Free energy of the spin-½ Heisenberg antiferromagnet on the Lieb lattice at T = 5

The infinite Lieb lattice has sites A, B and C in each cell (x,y). The bonds are A–B, A–B(−1,0), A–C, A–C(0,−1) and their translates, where a bare letter means cell 0. Each site has Pauli matrices σ = (X, Y, Z), and H is the sum of σᵢ·σⱼ over bonds. Bound f = −T ln tr e^(−H/T) per site.

Bounds are rounded outwards (lower ones down, upper ones up). Gaps and their scale Δ come from the printed numbers, and Δ is rounded up.

Cover the lattice with copies of a tile of N sites. The product of their Gibbs states gives Nf ≤ −T ln tr e^(−H_tile/T) + ⟨cut bonds⟩ (Gibbs–Bogoliubov). For a lower bound, put bonds related by H's symmetries in one class, and divide each coupling in the tile by the share of its class that the tiles keep. H is then the mean of that tiling's symmetric images, and as f is concave in H, Nf is at least the scaled tile's free energy.

The tile 1 = A, 2 = B, 3 = C has these levels.
total spin 1/2: −4, 0
total spin 3/2: 2
The trace is 2e^(4/5) + 2 + 4e^(−2/5) ≈ 9.132, and the cut bonds average zero, so f ≤ −3.6863. Scaling 1–2, 1–3 by 2 makes the trace 2e^(8/5) + 2 + 4e^(−4/5) ≈ 13.7034, so f ≥ −4.3628.

The tile 1 = A(0,−1), 2 = B(0,−1), 3 = C(0,−1), 4 = A, 5 = B, 6 = C, repeated by (1,0) and (0,2), has these levels.
total spin 0: the characteristic polynomial has the factor E³ + 9E² − E − 89, and the levels are −7.585, −3 − 2√3, −4.205, −3 + 2√3, 2.790
total spin 1: the characteristic polynomial has the factor E⁵ + 7E⁴ − 26E³ − 86E² + 89E + 207, and the levels are −8.751, −5, −1 − 2√2, −2.335, −1.458, −1, −1 + 2√2, 1.913, 3.632
total spin 2: the characteristic polynomial has the factor E³ − 3E² − 13E + 31, and the levels are −3.429, −1, 2.078, 3, 4.350
total spin 3: 5
With them unrounded, the trace is 3e^(1.75) + e^(1.52) + e^(1.29) + 3e^(1) + e^(0.84) + … ≈ 88.67, so f ≤ −3.7374. Scaling 1–2, 1–3, 3–4, 4–5, 4–6 by 8/5 makes the trace 3e^(2.80) + e^(2.43) + e^(2.07) + 3e^(8/5) + e^(1.35) + … ≈ 147.26, so f ≥ −4.1602.

These are the bounds from the most compact tiles found, with times that leave out that search.
N | bonds kept | f ≥ | f ≤ | time
3 | 2 of 4 | −4.3628 | −3.6863 | 0.01 s
6 | 5 of 8 | −4.1602 | −3.7374 | 0.01 s
9 | 8 of 12 | −4.1135 | −3.7544 | 0.06 s
12 | 12 of 16 | −4.0355 | −3.7878 | 2 s

Now order the sites by y, then x, then letter. Give each a shield, a few earlier sites, and let h be its bonds to earlier sites. By strong subadditivity, f is at least the mean over sites of ⟨h⟩ − T[S(site and shield) − S(shield)]. Each term alone is at least −T ln λmax(R), where R is e^(−h/T) traced over the site.
A has the earlier neighbours B(−1,0), C(0,−1), and R has eigenvalues 2.000, 2.377 (×3). Its shield then grows by C(1,−1), C(−1,0), C(2,−1), C(−2,0).
B has the earlier neighbour A, and R = 2.139. Its shield then grows by C(1,−1), C(2,−1), C(3,−1), C(−1,0), C(4,−1).
C has the earlier neighbour A, and R = 2.139. Its shield then grows by C(−1,0), C(−2,0), B, C(1,−1), C(2,−1).
So −(5/3) ln(2.377 × 2.139 × 2.139) gives f ≥ −3.98. The Markov entropy decomposition instead minimizes that mean over density matrices that agree wherever their images under H's symmetries overlap, with shields grown to k sites. Its gap to the best tiling's f ≤ −3.7878 is given relative to Δ = 0.442, the most that the best lower bound lets f lie below −T ln 2.
k | unknown averages | f ≥ | gap/Δ | time
1 | 2 | −3.9724 | 42% | 0.1 s
2 | 4 | −3.9132 | 28% | 0.08 s
3 | 19 | −3.9104 | 28% | 0.1 s
4 | 63 | −3.9068 | 27% | 0.3 s
5 | 183 | −3.9068 | 27% | 1 s
6 | 679 | −3.9068 | 27% | 9 s

These are some uncertified averages in the density matrices that attain those bounds, with a dash where none of them holds the sites.
average | k = 1 | k = 2 | k = 6
⟨XX⟩ on A, B | −0.261 | −0.233 | −0.227
⟨ZZ⟩ on B(−1,0), C(0,−1) | 0.333 | 0.064 | 0.040
⟨ZZ⟩ on A, C(1,−1) | – | −0.137 | −0.008
⟨ZZ⟩ on C, C(−1,0) | – | 0.026 | 0.003

For comparison, the high-temperature series −T ln 2 − 2T⁻¹ − (4/3)T⁻² + 3T⁻³ is no bound. It is set beside the bounds on f here.
T | k = 5 ≥ | tiles ≤ | series
20 | −13.967 | −13.940 | −13.966
10 | −7.144 | −7.089 | −7.142
5 | −3.907 | −3.787 | −3.895
5/2 | −2.624 | −2.347 | −2.554
5/4 | −2.369 | −1.839 | −1.784